34 electrons with spin and two valleys in a two-dimensional parabolic dot

N = 34 electrons with spin and two valleys have H = Σ½(pᵢ² + rᵢ²) + ΣV(rᵢⱼ) on ℝ², in oscillator units, with V = 0.5/r for each of 561 pair distances r. E is the ground-state energy.

Bounds are rounded outwards (lower ones down, upper ones up), and the constants in the Onsager bound in the safe direction. Gaps come from the printed numbers.

Filling shells gives 4 × 1 + 8 × 2 + 12 × 3 + 10 × 4 = 96 for V = 0, of which 95 is internal. Keeping fractions x of the internal kinetic energy and y of the trap leaves 95√(xy).

Tangent: convexity in r² gives 1/r ≥ 3/(2 × 3.05) − r²/(2 × 3.05³). Over 561 pairs that uses 34 × 0.5/3.05³ = 0.59917 of the trap, so E ≥ 1 + 95√0.40083 + 420.75/3.05, at least 199.09.

Pairs: give them 0.2 of the kinetic energy and 0.7 of the trap, as 0.4p²/34 + 0.7r²/68 + 0.5/r each. Its levels are certified to be at least 0.2779 if even and 0.2794 if odd, and the Young diagram [4⁸,2] allows the most even pairs, (561 − 79)/2 = 241. So E ≥ 1 + 95√(0.8 × 0.3) + 241 × 0.2779 + 320 × 0.2794 ≥ 203.92. Giving them everything, as Hall and Post do, yields 195.90.

Onsager: centre a countercharge 34 on the centre of mass, ρ = 0, with surface density ∝ √(3.9² − ρ²). In the plane its potential is at least 25.5π(1 − ρ²/30.42)/3.9, and its self-energy is 346.8π/3.9. Spreading each electron on a sphere of radius 3.9/√102 costs at most √102/3.9. As field energy is positive, ΣV + 0.67526 × ½Σρᵢ² ≥ 0.5 × (419.040 − 88.047) up to rounding, so E ≥ 1 + 95√0.32474 + 165.496, at least 220.63.

From above, average the C(16, 10) determinants of least quanta at internal frequency Ω. By relative quanta q, with 1/r in units of √(πΩ/2):
q | pairs | ⟨1/r⟩ | product
0 | 6231/64 | 1 | 97.359
1 | 5735/32 | 1/2 | 89.609
2 | 6093/64 | 1/2 | 47.602
3 | 1805/16 | 3/8 | 42.305
4 | 2625/64 | 3/8 | 15.381
5 | 975/32 | 5/16 | 9.521
6 | 315/64 | 5/16 | 1.538
The sum is 303.315, so the energy is 1 + 47.5(Ω + 1/Ω) + 190.074√Ω, and Ω = 0.51 gives E ≤ 254.11.

Relative to the shift 254.11 − 96, the gaps are 35% for the tangent, 32% for pairs and 21% for Onsager, so 220.63 ≤ E ≤ 254.11.

For other N:
N | free | tangent point | tangent bound | radius | Onsager | Ω | upper
17 | 35 | 2.5 | 64.75 | 3.3 | 67.13 | 0.57 | 81.17
33 | 92 | 3 | 189.74 | 3.9 | 209.70 | 0.52 | 241.97
35 | 100 | 3.05 | 208.59 | 3.95 | 231.77 | 0.51 | 266.44
68 | 268 | 3.7 | 615.84 | 4.75 | 721.03 | 0.47 | 799.25